Contact wells on a ring

(a) A particle on a ring of length 4 has H = −d²/dx² − Σgᵢδ(x − xᵢ) (ħ²/2m = 1), with g = (1, −1, 2) at the points 0, 2, 3. Enclose the lowest energy E₀.
(b) As in (a), with g = (2, −1, 2).
(c) As in (a), with g = (3, −1, 2).

Bounds are rounded outwards (lower ones down, upper ones up). Gaps and percentages come from the rounded numbers as printed.

(a) At fixed values v on the wells, the least ∫(ψ′² + κ²ψ²) is κv·Mv. A stretch of length L adds coth κL to M's diagonal at both ends and −1/sinh κL between them. So E₀ ≥ −κ² exactly when κM − diag g ≥ 0, and as no off-diagonal entry is positive it is enough that κ(Mv)ᵢ ≥ gᵢvᵢ for one positive v. Rational e^κ makes M rational.

κ = ln 5 gives (coth, 1/sinh) = (13/12, 5/12) for L = 1 and (313/312, 25/312) for L = 2. With v = (1, 1, 1),
  (62/39) ln 5 ≥ 1, as (Mv)₁ = 217/104 − 25/312 − 5/12 = 62/39
  (62/39) ln 5 ≥ −1, as (Mv)₂ = −25/312 + 217/104 − 5/12 = 62/39
  (4/3) ln 5 ≥ 2, as (Mv)₃ = −5/12 − 5/12 + 13/6 = 4/3
so E₀ ≥ −ln²5 > −2.591.

κ = ln 3 gives (coth, 1/sinh) = (5/4, 3/4) for L = 1 and (41/40, 9/40) for L = 2. With v = (6, 3, 10),
  (219/40) ln 3 ≥ 6, as (Mv)₁ = 273/20 − 27/40 − 15/2 = 219/40
  −(81/40) ln 3 ≥ −3, as (Mv)₂ = −27/20 + 273/40 − 15/2 = −81/40
  (73/4) ln 3 ≥ 20, as (Mv)₃ = −9/2 − 9/4 + 25 = 73/4
so E₀ ≥ −ln²3 > −1.207.

κ = ln(11/4) gives (coth, 1/sinh) = (137/105, 88/105) for L = 1 and (14897/14385, 3872/14385) for L = 2. Then v = (1, 1, 2) has Mv = (1894/4795, 1894/4795, 124/35), and κv·Mv = (1894/4795 + 1894/4795 + 248/35) ln(11/4) < 1 − 1 + 8 = Σgv². So E₀ ≤ −ln²(11/4) < −1.023.

So −1.207 ≤ E₀ ≤ −1.023, a gap of 16% of |E₀|. Numerically (uncertified) E₀ ≈ −1.1832. On the same scale the lower bounds −2.591 and −1.207 miss it by 119% and 2.0%, and the upper by 14%.

(b) κ = ln 5 gives (coth, 1/sinh) = (13/12, 5/12) for L = 1 and (313/312, 25/312) for L = 2. With v = (1, 1, 1),
  (62/39) ln 5 ≥ 2, as (Mv)₁ = 217/104 − 25/312 − 5/12 = 62/39
  (62/39) ln 5 ≥ −1, as (Mv)₂ = −25/312 + 217/104 − 5/12 = 62/39
  (4/3) ln 5 ≥ 2, as (Mv)₃ = −5/12 − 5/12 + 13/6 = 4/3
so E₀ ≥ −ln²5 > −2.591.

κ = ln(11/3) gives (coth, 1/sinh) = (65/56, 33/56) for L = 1 and (7361/7280, 1089/7280) for L = 2. With v = (7, 2, 7),
  (78469/7280) ln(11/3) ≥ 14, as (Mv)₁ = 15811/1040 − 1089/3640 − 33/8 = 78469/7280
  −(6031/7280) ln(11/3) ≥ −2, as (Mv)₂ = −1089/1040 + 15811/3640 − 33/8 = −6031/7280
  (613/56) ln(11/3) ≥ 14, as (Mv)₃ = −33/8 − 33/28 + 65/4 = 613/56
so E₀ ≥ −ln²(11/3) > −1.689.

κ = ln(7/2) gives (coth, 1/sinh) = (53/45, 28/45) for L = 1 and (2417/2385, 392/2385) for L = 2. Then v = (3, 1, 3) has Mv = (10834/2385, −134/795, 206/45), and κv·Mv = (10834/795 − 134/795 + 206/15) ln(7/2) < 18 − 1 + 18 = Σgv². So E₀ ≤ −ln²(7/2) < −1.569.

So −1.689 ≤ E₀ ≤ −1.569, a gap of 7.3% of |E₀|. Numerically (uncertified) E₀ ≈ −1.6469. On the same scale the lower bounds −2.591 and −1.689 miss it by 57% and 2.6%, and the upper by 4.7%.

(c) κ = ln 7 gives (coth, 1/sinh) = (25/24, 7/24) for L = 1 and (1201/1200, 49/1200) for L = 2. With v = (1, 1, 1),
  (171/100) ln 7 ≥ 3, as (Mv)₁ = 817/400 − 49/1200 − 7/24 = 171/100
  (171/100) ln 7 ≥ −1, as (Mv)₂ = −49/1200 + 817/400 − 7/24 = 171/100
  (3/2) ln 7 ≥ 2, as (Mv)₃ = −7/24 − 7/24 + 25/12 = 3/2
so E₀ ≥ −ln²7 > −3.787.

κ = ln 5 gives (coth, 1/sinh) = (13/12, 5/12) for L = 1 and (313/312, 25/312) for L = 2. With v = (28, 3, 14),
  (16333/312) ln 5 ≥ 84, as (Mv)₁ = 1519/26 − 25/104 − 35/6 = 16333/312
  −(189/104) ln 5 ≥ −3, as (Mv)₂ = −175/78 + 651/104 − 35/6 = −189/104
  (209/12) ln 5 ≥ 28, as (Mv)₃ = −35/3 − 5/4 + 91/3 = 209/12
so E₀ ≥ −ln²5 > −2.591.

κ = ln(9/2) gives (coth, 1/sinh) = (85/77, 36/77) for L = 1 and (6577/6545, 648/6545) for L = 2. Then v = (2, 0, 1) has Mv = (24544/6545, −396/595, 14/11), and κv·Mv = (49088/6545 + 14/11) ln(9/2) < 12 + 2 = Σgv². So E₀ ≤ −ln²(9/2) < −2.262.

So −2.591 ≤ E₀ ≤ −2.262, a gap of 13% of |E₀|. Numerically (uncertified) E₀ ≈ −2.5780. On the same scale the lower bounds −3.787 and −2.591 miss it by 47% and 0.50%, and the upper by 12%.